Bounds on the lowest ²Σ⁺ and ⁴Σ⁺ levels of He₂H₂³⁺ (line, R = 0.8 bohr)

Three electrons move in the continuum around fixed nuclei: He(1), He(2), H(1) and H(2) lie on a line in that order, with spacing R, where R = 0.8. In atomic units Ĥ = h₁ + h₂ + h₃ + 1/r₁₂ + 1/r₁₃ + 1/r₂₃, with h = −∇²/2 − 2/r_He(1) − 2/r_He(2) − 1/r_H(1) − 1/r_H(2). Energies omit the nuclear repulsion, 1/0.8 + 2/0.8 + 4/0.8 + 2·2/1.6 + 2/2.4 ≈ 12.083. The point group is C∞v, of whose rotations about the z axis only multiples of 45° are used to sort the states. In each of the sectors ²Σ⁺ (totally symmetric) and ⁴Σ⁺, the levels are E₀ ≤ E₁ ≤ …, with each multiplet counted once. Enclose E₀.

Bounds are rounded outwards (lower ones and ρ down, upper ones up). Percentage gaps come from the printed numbers.

The simplest bound unites the centres. With the hydrogen-like g_A = −∇²/2 − 6/r_A, h = (1/3)g_He(1) + (1/3)g_He(2) + (1/6)g_H(1) + (1/6)g_H(2), so dropping the repulsion and filling each g's shells gives at least −40.5 for doublets (1s² 2s) and −27 for quartets (1s 2s 2p). The states of h below −0.86 are counted by the eigenvalues above 1 of its Birman–Schwinger kernel. Expanding that in 2024 Sturmians, with a bound on the rest, shows that eigenvalue number 31 is at most 0.97, so there are only 30: 10×σ + 6×π + 3×δ + φ. Gaussian orbitals |i⟩ approximate those, and 5×σ + 3×π + δ more allow for correlation. Bounds on their residuals prove h ≥ Σ eᵢ|i⟩⟨i| − 0.86(1 − P), where P projects on all 43. These are the main ones used below, with their radius about the centre of charge, their mean inverse distance from each kind of centre (which shows where they sit) and their e:

orbital | √⟨r²⟩ | ⟨1/r_He(1)⟩ | ⟨1/r_He(2)⟩ | ⟨1/r_H(1)⟩ | ⟨1/r_H(2)⟩ | e
1σ | 0.774 | 1.61 | 2.15 | 1.08 | 0.59 | −6.364
2σ | 1.13 | 1.41 | 1.14 | 1.37 | 0.87 | −4.368
3σ | 1.55 | 0.90 | 1.12 | 0.96 | 1.11 | −3.077
1π | 1.38 | 0.81 | 0.94 | 0.77 | 0.54 | −2.970
4σ | 1.9 | 0.72 | 0.68 | 0.60 | 0.58 | −2.264
5σ | 2.4 | 0.56 | 0.57 | 0.70 | 0.53 | −1.887
1δ | 2.3 | 0.49 | 0.53 | 0.50 | 0.42 | −1.678
6σ | 3.0 | 0.50 | 0.57 | 0.47 | 0.46 | −1.501
1φ | 3.5 | 0.32 | 0.34 | 0.33 | 0.30 | −1.041

Without repulsion a configuration has its bare energy, the sum of its e. Bazley's projection restores part of the repulsion: by Cauchy–Schwarz, 1/r₁₂ is at least the operator that is (Q r₁₂ Q)⁻¹ on a set Q of orbital pairs and 0 elsewhere. One use of it is to split Ĥ into pairs, as half the sum of hᵢ + hⱼ + 2/rᵢⱼ. Each term is then above −9.241 (³Σ⁺) as a triplet and −10.293 (¹Σ⁺) as a singlet. That gives (3/4)(−9.241 − 10.293) ≥ −14.651 for doublets, which have on average 3/2 pairs of each kind, and (3/2)(−9.241) ≥ −13.862 for quartets, whose three pairs are all triplets. With the three projected repulsions kept together, a state with an electron outside P is only known to lie above the other two electrons' bound plus that electron's −0.86. That is a ceiling on the bounds, at −11.442 − 0.86 = −12.302 for doublets and −9.960 − 0.86 = −10.820 for quartets. With all pairs in Q, the sectors with the lowest bounds are:

sector | lowest configuration | bare | configurations | E₀ ≥
²Σ⁺ | (1σ)² 2σ | −6.364 − 6.364 − 4.368 = −17.096 | 2990 | −14.168
²Π | (1σ)² 1π | −6.364 − 6.364 − 2.970 = −15.698 | 4382 | −12.986
²Δ | (1σ)² 1δ | −6.364 − 6.364 − 1.678 = −14.406 | 3284 | ceiling
²Φ | (1σ)² 1φ | −6.364 − 6.364 − 1.041 = −13.769 | 2238 | ceiling
²Σ⁻ | 1σ (1π)² | −6.364 − 2.970 − 2.970 = −12.304 | 1870 | ceiling
⁴Σ⁺ | 1σ 2σ 3σ | −6.364 − 4.368 − 3.077 = −13.809 | 1265 | −11.806
⁴Π | 1σ 2σ 1π | −6.364 − 4.368 − 2.970 = −13.702 | 2070 | −11.600
⁴Δ | 1σ 2σ 1δ | −6.364 − 4.368 − 1.678 = −12.410 | 1523 | ceiling
⁴Σ⁻ | 1σ (1π)² | −6.364 − 2.970 − 2.970 = −12.304 | 1020 | ceiling
⁴Φ | 1σ 2σ 1φ | −6.364 − 4.368 − 1.041 = −11.773 | 1030 | ceiling

The next bare energies in ²Σ⁺ are (1σ)² 3σ at −15.805, 1σ (2σ)² at −15.100 and (1σ)² 4σ at −14.992. The next bare energies in ⁴Σ⁺ are 1σ 2σ 4σ at −12.996, 1σ 2σ 5σ at −12.619 and 1σ 2σ 6σ at −12.233. With Q limited to pairs of the lowest orbitals (28 s in all), the ceiling and the first two levels' bounds are:

orbitals | ²Σ⁺ ceiling | E₀ ≥ | E₁ ≥ | ⁴Σ⁺ ceiling | E₀ ≥ | E₁ ≥
2 | −12.460 | −14.678 | −14.441 | −10.896 | −13.114 | −12.301
3 | −12.426 | −14.385 | −13.831 | −10.866 | −12.271 | −11.958
5 | −12.417 | −14.375 | −13.822 | −10.866 | −12.271 | −11.958
8 | −12.404 | −14.352 | −13.432 | −10.862 | −11.949 | −11.890
13 | −12.397 | −14.326 | −13.310 | −10.853 | −11.917 | −11.495
18 | −12.387 | −14.310 | −13.281 | −10.849 | −11.894 | −11.242
30 | −12.380 | −14.297 | −13.267 | −10.845 | −11.882 | −11.236
36 | −12.367 | −14.263 | −13.239 | −10.840 | −11.860 | −11.214
43 | −12.302 | −14.168 | −13.130 | −10.820 | −11.806 | −11.185

For a normalized ψ of K symmetrized correlated Gaussians, λ = ⟨Ĥ⟩ is an upper bound and r = (Ĥ − λ)ψ is the residual. If λ < ρ ≤ E₁, then (Ĥ − E₀)(Ĥ − ρ) ≥ 0, which gives Temple's E₀ ≥ λ − ‖r‖²/(ρ − λ). Even with half its kinetic energy, h is certified to stay above −8.9. So with T the electrons' kinetic energy and any s > 0, Ĥ + c ≥ (T + s)/2 for c = 26.7 + s/2. Dividing the product by Ĥ + c discounts the residual's short wavelengths, and gives the weighted bound E₀ ≥ λ − μ(ρ + c)/(ρ − λ) for a certified μ ≥ 2⟨r|(T + s)⁻¹|r⟩. Both norms are rounded up far enough to cover the rounding of λ.

²Σ⁺ has ρ = −13.13, s = 5 and c = 29.2:

K | λ | ‖r‖² | μ | Temple's bound | weighted bound | seconds
4 | −13.720 | 16.3 | 0.480 | −41.4 | −26.794 | 0.1
8 | −13.878 | 11.6 | 0.256 | −29.4 | −19.378 | 0.3
16 | −13.986 | 9.84 | 0.139 | −25.5 | −16.596 | 0.7
32 | −14.034 | 6.47 | 0.0546 | −21.20 | −15.005 | 2.2
64 | −14.054 | 3.96 | 0.0192 | −18.34 | −14.388 | 9.3
128 | −14.0612 | 2.39 | 0.00518 | −16.63 | −14.1506 | 34
256 | −14.0630 | 1.22 | 0.00127 | −15.38 | −14.0849 | 120

In the last row ρ − λ = 0.9330, so the weighted bound subtracts 0.00127·16.07/0.9330 ≤ 0.0219.

⁴Σ⁺ has ρ = −11.185, s = 5 and c = 29.2:

K | λ | ‖r‖² | μ | Temple's bound | weighted bound | seconds
4 | −11.445 | 13.9 | 0.398 | −65.0 | −39.022 | 0.1
8 | −11.589 | 12.2 | 0.257 | −41.8 | −23.050 | 0.3
16 | −11.706 | 8.79 | 0.112 | −28.6 | −15.579 | 0.8
32 | −11.751 | 5.60 | 0.0449 | −21.65 | −13.181 | 2.4
64 | −11.769 | 3.63 | 0.0160 | −17.99 | −12.263 | 8.2
128 | −11.775 | 2.09 | 0.00419 | −15.32 | −11.903 | 33
256 | −11.7768 | 0.940 | 0.000980 | −13.37 | −11.8067 | 120

In the last row ρ − λ = 0.5918, so the weighted bound subtracts 0.000980·18.015/0.5918 ≤ 0.0299.

Here are the lower bounds together. In brackets is each one's gap to the best upper bound, relative to the ionization energy (the ion's ground energy, from a separate trial function, less this level's upper bound: −11.371 + 14.063 = 2.692 for ²Σ⁺) and the mean electron repulsion (1.918 for ⁴Σ⁺).

method | ²Σ⁺ | ⁴Σ⁺
united centres | −40.5 (982%) | −27 (794%)
bare | −17.096 (113%) | −13.809 (106%)
pairs | −14.651 (22%) | −13.862 (109%)
Bazley, 43 orbitals | −14.168 (3.9%) | −11.806 (1.5%)
Temple | −15.38 (49%) | −13.37 (83%)
weighted | −14.0849 (0.81%) | −11.8067 (1.6%)
E₀ ∈ | [−14.0849, −14.0630] | [−11.806, −11.7768]

⁴Σ⁺ − ²Σ⁺ is in [2.2570, 2.3081], and the first row whose bound on ⁴Σ⁺ proves that order is "bare". Adding at least 12.083 for the centres puts ²Σ⁺ above −2.002, at least 2.845 above separated ground-state He + He⁺ + H⁺ + H⁺ (at most −(2 − 5/16)² − 2 ≤ −4.847, by a screened 1s² trial function). Adding at least 12.083 for the centres puts ⁴Σ⁺ above 0.277, at least 4.777 above separated ground-state He⁺ + He⁺ + H + H⁺ (−2 − 2 − 1/2 = −4.5). The lowest doublet is ²Σ⁺, as the same methods give ²Π ≥ −12.986 and at least −12.302 in every other sector. The lowest quartet is ⁴Σ⁺, as the same methods give ⁴Π ≥ −11.600 and at least −10.820 in every other sector. The last trial functions have these means, which are not bounds (Σ runs over the electrons or their pairs, and equivalent centres are averaged):

state | kinetic energy | r₁₂ | Σ1/rᵢⱼ | Σ1/r_He(1) | Σ1/r_He(2) | Σ1/r_H(1) | Σ1/r_H(2)
²Σ⁺ | 6.946 | 1.43 | 2.750 | 4.217 | 4.809 | 3.446 | 2.263
⁴Σ⁺ | 7.595 | 1.92 | 1.918 | 3.684 | 4.105 | 3.195 | 2.518